Moment hierarchy for the spin-5/2 Heisenberg model on the diamond-decorated face-centred cubic lattice, J = (1, 0.4)

Spins 5/2 sit on the infinite face-centred cubic lattice with every bond replaced by a bonded pair of sites, each joined to both its ends. Its 3D cell has 13 sites (A, B1 to B12), and B1(0,−1,0) is B1 shifted by (0,−1,0) cells. Each cell's 30 bonds form two symmetry classes:
class 1, J₁ = 1: A–B1, A–B1(0,−1,0), A–B2, A–B2(0,1,1), A–B3, A–B3(1,0,1), A–B4, A–B4(1,−1,0), A–B5, A–B5(0,0,−1), A–B6, A–B6(1,−1,0), A–B7, A–B7(−1,0,0), A–B8, A–B8(0,1,1), A–B9, A–B9(−1,0,0), A–B10, A–B10(0,0,−1), A–B11, A–B11(1,0,1), A–B12, A–B12(0,−1,0) (making a connected net)
class 2, J₂ = 0.4: B1–B12, B2–B8, B3–B11, B4–B6, B5–B10, B7–B9 (making dimers)
H = Σ J Sᵢ·Sⱼ counts each bond once, with ħ = 1. Bound the ground-state energy per site, e.

Bounds and proved ranges are rounded outwards (lower ends down, upper ends up). Gaps and percentages come from the printed numbers.

Let c₁, c₂ be the means of ⟨S·S⟩ over each class. Then e = (24/13)c₁ + (12/65)c₂. Squares give a first bound. Their four-spin terms cancel by S×S = iS, and an unbonded pair is given its extreme S·S.
Let S be A's spin, and L₁ the sum over B1, B1(0,−1,0), B2, B2(0,1,1), B3, B3(1,0,1), B4, B4(1,−1,0), B5, B5(0,0,−1), B6, B6(1,−1,0), B7, B7(−1,0,0), B8, B8(0,1,1), B9, B9(−1,0,0), B10, B10(0,0,−1), B11, B11(1,0,1), B12, B12(0,−1,0). For U = −0.4 S − 0.017 L₁ + iS×(0.007 L₁) and V = 1 + S·(0.007 L₁),
  0 ≤ U†·U + V² = 2.4 + 0.032913 S·L₁ + (2871/4000000)L₁².
On average S·L₁ = 24c₁ and L₁² ≤ 3510 + 24c₂, so 0.789912 c₁ + 0.017226 c₂ ≥ −1967721/400000.
Let S be B1's spin, and L₁ the sum over A, A(0,1,0) and L₂ the spin of B12. For U = −3.5 S − 2.148 L₁ − 2.5 L₂ + iS×(0.859 L₁ + L₂) and V = 8.75 + S·(0.859 L₁ + L₂),
  0 ≤ U†·U + V² = 183.75 + 31.653355 S·L₁ + 36S·L₂ + (44281451/4000000)L₁² + 25.7725 L₁·L₂ + 15L₂².
On average S·L₁ = 2c₁, S·L₂ = c₂, L₁² ≤ 30, L₁·L₂ = 2c₁ and L₂² = 8.75, so 114.85171 c₁ + 36c₂ ≥ −258844353/400000.
Multiplying by 1.711 and 0.00431 and adding gives e ≥ −11.20598 + R, with the remainder R = −0.0004 c₁ − 0.00002 c₂ (rounded away from zero). Since c₁ ≤ 25/4 and c₂ ≤ 25/4, R ≥ −0.00263. So e ≥ −11.2087.

Any state bounds e from above. These repeat a unit along the given cell vectors, perhaps with commuting or disjoint gates on top, so that interval arithmetic can evaluate them on the infinite lattice.
optimized unit | repeated by | e ≤
13 unentangled spins | (1,0,0) (0,1,0) (0,0,1) | −10.3846
13 spins with 30 commuting gates exp(−iθSᶻSᶻ), one a bond, in local axes | (1,0,0) (0,1,0) (0,0,1) | −10.5634
two 6-site, six 2-site and two 1-site clusters | (1,0,0) (1,−1,1) (0,1,1) | −10.4224
two 6-site, six 2-site and two 1-site clusters joined by four 2-site gates | (1,0,0) (0,1,2) (0,1,0) | −10.4398

The matrix ⟨P†Q⟩ over any list of operators is positive semidefinite in every state. A ground state averaged over symmetries keeps its energy, so entries can be equated under translations and 96 point operations, and many vanish or coincide by spin symmetries and time reversal. Optimizing over the remaining entries, or moments, is a semidefinite program, whose dual certificate is verified in interval arithmetic. Lists are centred on A and B1, with 1 included, and reach is the sum of an operator's sites' distances from the centre, in bonds. For example, with A, B1, B2 as sites 0 to 2, the matrix's real part, summed over components, includes
P \ Q | S₀ | S₁ | S₂ | iS₀×S₁ | iS₀×S₂
S₀ | 35/4 | c₁ | c₁ | −c₁ | −c₁
S₁ | c₁ | 35/4 | ⟨S₁·S₂⟩ | c₁ | 0
S₂ | c₁ | ⟨S₁·S₂⟩ | 35/4 | 0 | c₁
iS₀×S₁ | −c₁ | c₁ | 0 | 1225/16 − c₁ − ⟨(S₀·S₁)²⟩ | (35/4)⟨S₁·S₂⟩ − Re⟨(S₀·S₁)(S₀·S₂)⟩
iS₀×S₂ | −c₁ | 0 | c₁ | (35/4)⟨S₁·S₂⟩ − Re⟨(S₀·S₁)(S₀·S₂)⟩ | 1225/16 − c₁ − ⟨(S₀·S₂)²⟩

rung | operators added (how many at each centre) | moments | e ≥ | relative gap to −10.5634 | uncertified c₁, c₂ | seconds
1 | Sᵢ to reach 1 (25+4) | 11 | −14.5385 | 38% | −8.75, 8.75 | <0.1
2 | Sᵢ to reach 2 (37+48) | 52 | −14.5385 | 38% | −8.75, 8.75 | <0.1
3 | Sᵢ·Sⱼ on bonds to reach 4 (60+71) | 181 | −14.5385 | 38% | −8.75, 8.75 | 0.1
4 | Sᵢ×Sⱼ on bonds to reach 4 (60+71) | 412 | −10.8382 | 2.6% | −6.50, 6.25 | 0.6
5 | rank-2 SᵢSⱼ on bonds to reach 4 (60+71) | 412 | −10.8382 | 2.6% | −6.50, 6.25 | 0.6
6 | products of spins two steps apart to reach 2 (828+135) | 1971 | −10.5704 | 0.066% | −6.35, 6.25 | 13
Rank 2 is the symmetric traceless part of the tensor product, and pairs two steps apart get all three products. The levels of a 24-arm star require 24c₁ ≥ −152.5, but rungs 1, 2, 3, 4 and 5 have −210.00, −210.00, −210.00, −156.00 and −156.00. Rung 6 has −152.40. Here and below, a list inherits the bound of any list that it contains, where that is higher than its own solve gave.

Starting from rung 5's −10.8382, each group of operators is either dropped or extended by one shell, and the extensions' gains were used to choose rung 6:
operators | e ≥ if dropped | next reach (how many) | moments | e ≥ if extended
Sᵢ | −14.0813 | 3 (253+66) | 506 | −10.8382
Sᵢ·Sⱼ on bonds | −12.3657 | 5 (324+115) | 611 | −10.8382
Sᵢ×Sⱼ on bonds | −14.5385 | 5 (324+115) | 810 | −10.8381
rank-2 SᵢSⱼ on bonds | −10.8382 | 5 (324+115) | 1009 | −10.8382
products of spins two steps apart | absent | 2 (828+135) | 1971 | −10.5704
Dropping Sᵢ×Sⱼ on bonds costs most, 3.7003 or 1347% of that rung's gap. Of the extensions that were run, that of products of spins two steps apart gains most, 0.2678 or 97% of that rung's gap.

Rung 6 raises the −11.2087 worked out above to −10.5704, with a separate certificate that isn't printed. So −10.5704 ≤ e ≤ −10.5634, which is 0.1788 to 0.1858 below the unentangled state's −10.3846. Minimizing and maximizing a mean under rung 5 and e ≤ −10.5634 bounds it too.
symmetry-averaged mean | rung 6, uncertified | best trial state | proved range
c₁ | −6.351 | −6.347 | −6.496 to −6.234
c₂ | 6.250 | 6.250 | ≥ 5.126
S·S on A–A(1,0,0) (2 steps) | 6.080 | not run | ≥ 5.048
S·S on A–B1(−1,0,0) (3 steps) | −6.153 | not run | −6.620 to −5.335
S·S on A–B2(1,0,0) (3 steps) | −6.152 | not run | −6.758 to −4.840 (valid, but the solve stopped short)

At other values of the spin S, rung 5 and a state with commuting gates, its repeating unit and angles chosen afresh for each row, give these bounds, beside the rung's uncertified means, all divided by S²:
S | e/S² ≥ | e/S² ≤ | relative gap | c₁ | c₂ | S·S on A–A(1,0,0)
1/2 | −2.1000 | −1.8090 | 16% | −1.24 | 1.00 | 0.91
1 | −1.9083 | −1.7339 | 10% | −1.13 | 1.00 | 0.95
3/2 | −1.8071 | −1.7094 | 5.7% | −1.08 | 1.00 | 0.96
2 | −1.7602 | −1.6973 | 3.7% | −1.05 | 1.00 | 0.97
3 | −1.7179 | −1.6853 | 1.9% | −1.03 | 1.00 | 0.98